Free energy of a lattice gas with plaquette interactions

Each site of the infinite square lattice is empty (0) or occupied (1). Every 2×2 block has Boltzmann weight 1 with just an adjacent pair or three particles; 2 with four particles; and is otherwise forbidden. Bound κ = lim Z^(1/N), where Z sums these weights on a rectangle of N sites with free boundaries. The free energy per site is −kT ln κ.

Bounds are rounded outwards (lower ones down, upper ones up), and the gaps between them come from the printed numbers.

Let λₙ and μₙ be the growth factors of Z per row on an open strip and on a cylinder, with rows of n sites. Building Z column by column instead uses a matrix S that is symmetric, because the weights are mirror symmetric. Rayleigh's principle for S, with half of a strip as trial vector, gives κ^(n−m) ≥ λₙ/λₘ for odd m < n, and tr Sⁿ gives κⁿ ≤ μₙ for even n (Calkin–Wilf).

Each growth factor is the top eigenvalue of a transfer matrix T. Rows equivalent under spatial symmetry form one class, as do those joined by a slash, which continue alike. Entry (i, j) sums the weights of all rows of class j that can follow one of class i. Rows that are forbidden, or that nothing can follow, are left out.

Strip of 1, on 0, 1: T = [1 1; 1 1], so λ₁ = 2.
Strip of 2, on 00, 01, 11: T = [0 0 1; 0 1 1; 1 2 2] has the characteristic factor x³ − 3x² − x + 1, so λ₂ ≈ 3.2143.
Cylinder of 2, joined both ways round, on 00, 01, 11: T = [0 0 1; 0 1 1; 1 2 4] has the characteristic factor x³ − 5x² + x + 1, so μ₂ ≈ 4.7448.
Strip of 3, on 000/001, 010, 011, 101, 111: T = [0 0 0 0 1; 0 1 2 0 1; 0 1 3 0 2; 0 0 0 1 1; 3 1 4 1 4] maps (7, 17, 28, 8, 50) to (50, 123, 201, 58, 358), so 50/7 ≤ λ₃ ≤ 58/8. Numerically, λ₃ ≈ 7.1719.
Cylinder of 3, on 000/001, 011, 111: T = [0 0 1; 0 2 2; 4 6 8] has the characteristic factor x³ − 10x² + 8, so μ₃ ≈ 9.9187.
Strip of 4, on 0000/0001/1001, 0010, 0011, 0101, 0110, 0111, 1011, 1111: T = [0 0 0 0 0 0 0 1; 0 0 0 0 0 1 0 1; 0 0 0 0 0 1 0 2; 0 0 0 1 0 1 1 1; 0 0 0 0 2 4 0 2; 0 1 1 1 2 6 1 4; 0 0 0 1 0 1 2 2; 4 2 4 2 2 8 4 8] maps (9, 14, 23, 17, 44, 77, 28, 138) to (138, 215, 353, 260, 672, 1184, 426, 2110), so 426/28 ≤ λ₄ ≤ 1184/77. Numerically, λ₄ ≈ 15.317.
Cylinder of 4, on 0000/0001, 0011, 0101, 0111, 1111: T = [0 0 0 0 1; 0 0 0 0 2; 0 0 1 2 1; 0 0 1 5 4; 5 8 2 16 16] maps (12, 24, 19, 64, 254) to (254, 508, 401, 1355, 5378), so 401/19 ≤ μ₄ ≤ 5378/254. Numerically, μ₄ ≈ 21.172.
Cylinder of 6, on 000000/000001/001001, 000011, 000101, 000111, 001011, 001111, 010101, 010111, 011011, 011111, 111111: T = [0 0 0 0 0 0 0 0 0 0 1; 0 0 0 0 0 0 0 0 0 0 2; 0 0 0 0 0 0 0 0 0 1 1; 0 0 0 0 0 0 0 0 0 1 4; 0 0 0 0 0 0 0 0 0 2 2; 0 0 0 0 0 1 0 0 0 4 8; 0 0 0 0 0 0 1 3 0 3 1; 0 0 0 0 0 0 1 6 0 9 4; 0 0 0 0 0 0 0 0 4 8 4; 0 0 1 1 4 4 1 9 4 28 16; 10 12 6 24 24 48 2 24 12 96 64], so μ₆ ≈ 97.230.

Each eigenvalue lies between a Rayleigh quotient and the largest ratio (Tv)ᵢ/vᵢ of a positive vector (Collatz–Wielandt), and what follows uses those enclosures unrounded, or the exact values. The table takes the best m, and gives the least gap so far in ln κ over the estimated entropy, Δ ≈ 0.239 per site.
n | m | κ ≥ | κ ≤ | gap/Δ | time
2 | 1 | 1.6071 | 2.1783 | 127% | <0.01 s
3 | 1 | 1.8936 | – | 59% | <0.01 s
4 | 3 | 2.1356 | 2.1451 | 1.9% | <0.01 s
5 | 3 | 2.1404 | – | 0.92% | <0.01 s
6 | 5 | 2.14423 | 2.14438 | 0.029% | <0.01 s
7 | 5 | 2.144298 | – | 0.016% | <0.01 s
8 | 7 | 2.1443443 | 2.1443467 | 0.00047% | <0.01 s
9 | 7 | 2.1443450 | – | 0.00033% | <0.01 s
10 | 9 | 2.144345615 | 2.144345681 | 1.3×10⁻⁵% | 0.01 s
11 | 9 | 2.144345623 | – | 1.1×10⁻⁵% | <0.01 s
12 | 11 | 2.1443456303 | 2.1443456331 | 5.5×10⁻⁷% | 0.03 s

Parity matters here: λ₃/λ₂ = 2.231 exceeds κ.

Altogether 0.7628344383 ≤ ln κ ≤ 0.7628344397. With all weights raised to the powers 1 ∓ 0.0001, μ₁₂ gives κ ≤ 2.1442334113 and κ ≤ 2.1444578677. As ln κ is convex in that power, chords to κ ≥ 2.1443456303 bound its slope, the mean log weight per site: 0.523338 ≤ ⟨ln w⟩ ≤ 0.523398. So the entropy has 0.239436 ≤ ln κ − ⟨ln w⟩ ≤ 0.239497.